A one-dimensional cluster A₂B₂ with contact forces

The real line holds two bosons A of mass 1 and two bosons B of mass 1. H = Σpᵢ²/2mᵢ + Σgᵢⱼδ(xᵢ − xⱼ) over six pairs (ħ = 1), where g(AA) = −2, g(AB) = −1 and g(BB) = −4. Is A₂B₂ stable, and where is the bottom E of its spectrum?

Decimal bounds, including those on the margin of stability, are rounded outwards (lower ones down, upper ones up). Percentages come from the printed bounds.

A pair of reduced mass μ has the cusp exp(−κ|x|), with κ = −μg: κ(AA) = 2 × 1/2 = 1, κ(AB) = 1 × 1/2 = 1/2 and κ(BB) = 4 × 1/2 = 2. So A₂ is bound at −½ × 1 × 2 = −1, AB is bound at −½ × 1/2 × 1 = −1/4 and B₂ is bound at −½ × 2 × 4 = −4.

Hall–Post: the internal kinetic energy is the sum of the pairs' relative ones with weights (mᵢ + mⱼ)/4, and each weight divides that pair's energy. That gives E ≥ −1/(1/2) − 4 × (1/4)/(1/2) − 4/(1/2) = −12.

Barta: E is at least the least Hψ/ψ of any positive ψ. The product ψ of the six cusps cancels every δ, and decays in each gap at the rate a = Σκ of the pairs spanning it. With vᵢ = −∂ᵢ ln ψ/mᵢ, the four orderings up to reflection have
ordering | a | v | Hψ/ψ = −Σ½mv² | probability
AABB | 2, 2, 3 | −2, 0, −1, 3 | −2 − 1/2 − 9/2 = −7 | 24/49
ABAB | 2, 4, 3 | −2, −2, 1, 3 | −2 − 2 − 1/2 − 9/2 = −9 | 12/49
ABBA | 2, 4, 2 | −2, −2, 2, 2 | −2 − 2 − 2 − 2 = −8 | 9/49
BAAB | 3, 4, 3 | −3, −1, 1, 3 | −9/2 − 1/2 − 1/2 − 9/2 = −10 | 4/49
The least value, in BAAB, proves E ≥ −10. The probabilities go as 1/Πa, halved for ABBA and BAAB with no separate mirror image, and averaging gives E ≤ −388/49 ≤ −7.9183.

The v need not be a gradient. Squaring ∂ᵢ + mᵢvᵢ proves E ≥ −max Σ½mv² whenever the separation speeds of two neighbours, before and after their exchange, add up to at least −2g: 4 for AA, 2 for AB and 8 for BB. The optimum rounds to this, with v reversed and negated in mirror images.
ordering | v | Σ½mv²
AABB | −2.22, −0.22, −0.77, 3.23 | 8.0013
ABAB | −2.04, −1.68, 0.87, 2.87 | 7.9889
ABBA | −2, −2, 2, 2 | 8
BAAB | −2.64, −1, 1, 2.64 | 7.9696
In AABB, for instance, AA has 2 × 2 = 4, AB has −0.55 + 2.55 = 2 with ABAB and BB has 2 × 4 = 8. Hence E ≥ −8.0013.

For an upper bound, let the rate in a gap depend freely on the two groups that it separates: a = 2.1 for A–AB₂, 3 for B–A₂B, 2.3 for A₂–B₂ and 4 for AB–AB.
ordering | probability | v | Σ½mv² | contacts Σga
AABB | 0.4573 | −2.1, −0.2, −0.7, 3 | 6.970 | −4.2 − 2.3 − 12 = −18.5
ABAB | 0.2629 | −2.1, −1.9, 1, 3 | 9.010 | −2.1 − 4 − 3 = −9.1
ABBA | 0.1878 | −2.1, −1.9, 1.9, 2.1 | 8.020 | −2.1 − 16 − 2.1 = −20.2
BAAB | 0.0920 | −3, −1, 1, 3 | 10.00 | −3 − 8 − 3 = −14
The unrounded entries give E ≤ −7.9513, and sums of 3, 8 and 24 such functions, with identical particles told apart and then symmetrized, give −7.9620, −7.9724 and −7.9741 (0.66 s).

Against E ≤ −7.9741, relative gaps are 50% for Hall–Post, 25% for Barta and 0.25% for the unrounded v, whose bound is −7.9943 (10 ms). Uncertified, the optimum's multipliers (and the trial state) give probability 0.420 (0.438) to AABB, 0.276 (0.266) to ABAB and 0.198 (0.196) to ABBA, the trial state's three likeliest orderings, while ⟨δ⟩ is 1.32 (1.32) for AA, 1.19 (1.19) for AB and 2.15 (2.14) for BB.

The same bound on the fragments gives thresholds of at least −5.0295 for A + AB₂, −5 for A₂ + B₂, at least −1.8832 for B + A₂B and −1/2 for AB + AB. So A₂B₂ is stable, by at least 2.9446, or about 37% of |E|.